The equation of state of the infinite-U Hubbard model on a chain with triangles, hexagons and four sites per cell

Spin-½ electrons move on an infinite one-dimensional lattice with sites A, B, C and D in each cell, and the operators c are projected so that no site is doubly occupied. Each cell's bonds, with the far end's cell offset in brackets, are of five types:
  α: A–C
  β: A–D
  γ: C–D
  δ: A–A(1)
  ζ: B–C(1), C–B(1)
Coordination numbers are 4 for A and C, and 2 for B and D.

  H = −Σ_bonds t T_ij,

with T_ij = Σ_σ (c†_iσ c_jσ + h.c.) and n_i = n_i↑ + n_i↓. Here t = −1. Let e(n) be the ground-state energy per site at n electrons per site. What do bounds on it prove about the chemical potential, the charge gap at n = 1/2 and phase separation?

Bounds are rounded outwards (lower ones down, upper ones up), the lines' intercepts down and trial values Φ up. Percentages come from the printed numbers.

Lower bounds come from Anderson's argument. In a symmetry-averaged state equivalent terms have equal means, so one cell of H − μ Σ n_i has the same mean as any cluster operator h with the same total coefficient for each type of term. That mean is at least the lowest level of h over all particle numbers. The coefficients are optimized on the sites A0 B0 A1 C1 D1, and then on A0 B0 A1 C1 D1 A2 B2 C2 D2 A3, there with T_ij and S_i·S_j allowed on further pairs (S_i the spin at i), in 31 s a point. Sites are named by position, so B1 is site B of cell 1. Upper bounds are from matrix-product states of bond dimension up to 56. The gap between the two is given relative to the energy that the upper bound gains over uncorrelated sites, filled at random. These have energy 0.

At n = 1/2, with sites numbered from 1 as listed, the coefficients on five sites, at μ = −0.05, round to
  h = T_34 + T_35 + T_45 + T_13 + 2 T_24 − 0.06 n_1 + 0.11 n_3 + 0.05 n_2 + 0.05 n_4 + 0.05 n_5.
With 0, 1, 2, … electrons the lowest levels are about 0.00, −2.30, −3.643, −3.642, −2.60, 0.20. The proved minimum gives e ≥ [−3.6426 − 0.05 × 2]/4 ≥ −0.936.

The table's other lower bounds, including all those on 10 sites, come from separate certificates that are not shown. Unless stated otherwise, what follows uses the better lower bound in each row. Each certificate holds at every density, as a line of slope μ below e(n).
n | lower bound, 5 sites | lower bound, 10 sites | upper bound | gap | the better bound's line
1/8 | −0.348 | −0.328 | −0.299 | 9.7% | −0.041 − 2.301n
1/4 | −0.637 | −0.587 | −0.514 | 14% | −0.174 − 1.653n
3/8 | −0.891 | −0.736 | −0.668 | 10% | −0.522 − 0.571n
1/2 | −0.936 | −0.778 | −0.736 | 5.7% | −0.688 − 0.181n
7/12 | −0.934 | −0.783 | −0.721 | 8.6% | −0.886 + 0.175n
5/8 | −0.914 | −0.770 | −0.707 | 8.9% | −1.036 + 0.425n
3/4 | −0.724 | −0.666 | −0.620 | 7.4% | −1.726 + 1.413n
5/6 | −0.547 | −0.500 | −0.454 | 10% | −2.613 + 2.535n
7/8 | −0.410 | −0.390 | −0.357 | 9.2% | −2.754 + 2.701n
Exactly, e(0) = 0.

Since e is convex, its slopes on either side of n lie between those of any chords to a lower and a higher density. The best chords give:
  n = 1/8: μ ≥ (−0.328 − 0)/0.125 ≥ −2.63 and μ ≤ (−0.514 + 0.328)/0.125 ≤ −1.48
  n = 1/4: μ ≥ (−0.587 + 0.299)/0.125 ≥ −2.31 and μ ≤ (−0.668 + 0.587)/0.125 ≤ −0.64
  n = 3/8: μ ≥ (−0.736 + 0.299)/0.25 ≥ −1.75 and μ ≤ (−0.736 + 0.736)/0.125 ≤ 0.00
  n = 1/2: μ ≥ (−0.778 + 0.668)/0.125 ≥ −0.88 and μ ≤ (−0.707 + 0.778)/0.125 ≤ 0.57
  n = 7/12: μ ≥ (−0.783 + 0.668)/(5/24) ≥ −0.56 and μ ≤ (−0.620 + 0.783)/(1/6) ≤ 0.98
  n = 5/8: μ ≥ (−0.770 + 0.736)/0.125 ≥ −0.28 and μ ≤ (−0.620 + 0.770)/0.125 ≤ 1.20
  n = 3/4: μ ≥ (−0.666 + 0.721)/(1/6) ≥ 0.33 and μ ≤ (−0.357 + 0.666)/0.125 ≤ 2.48
  n = 5/6: μ ≥ (−0.500 + 0.620)/(1/12) ≥ 1.44 and μ ≤ (−0.357 + 0.500)/(1/24) ≤ 3.44
  n = 7/8: μ ≥ (−0.390 + 0.620)/0.125 ≥ 1.84
The charge gap at n = 1/2, the jump of the slope, is at most 0.57 + 0.88 = 1.45. Chords cannot show that it is positive.

If two densities coexist, e is linear between them. That rules out these pairs, and any that enclose them:
  0 and 1/4: mixed with weights 1/2 and 1/2, they have energy at least −0.294, but e(1/8) ≤ −0.299;
  1/8 and 1/2: mixed with weights 1/3 and 2/3, they have energy at least −0.628, but e(3/8) ≤ −0.668;
  1/4 and 7/12: mixed with weights 5/8 and 3/8, they have energy at least −0.661, but e(3/8) ≤ −0.668;
  3/8 and 3/4: mixed with weights 4/9 and 5/9, they have energy at least −0.698, but e(7/12) ≤ −0.721;
  5/8 and 5/6: mixed with weights 2/5 and 3/5, they have energy at least −0.608, but e(3/4) ≤ −0.620.

At a given μ the density minimizes e − μn. A line a + sn and a trial value Φ of e − μn then require a + (s − μ)n ≤ Φ.
  At μ = −1.5 the state with n = 1/4 reaches −0.139, so n ≥ (−0.139 + 0.041)/(−2.301 + 1.5) ≥ 0.12 and n ≤ (−0.139 + 0.522)/(−0.571 + 1.5) ≤ 0.42.
  At μ = −0.5 the state with n = 1/2 reaches −0.486, so n ≥ (−0.486 + 0.174)/(−1.653 + 0.5) ≥ 0.27 and n ≤ (−0.486 + 0.886)/(0.175 + 0.5) ≤ 0.60.
  At μ = 0.5 the state with n = 5/8 reaches −1.019, so n ≥ (−1.019 + 0.688)/(−0.181 − 0.5) ≥ 0.48 and n ≤ (−1.019 + 1.726)/(1.413 − 0.5) ≤ 0.78.
  At μ = 1.5 the state with n = 3/4 reaches −1.745, so n ≥ (−1.745 + 1.036)/(0.425 − 1.5) ≥ 0.65 and n ≤ (−1.745 + 2.613)/(2.535 − 1.5) ≤ 0.84.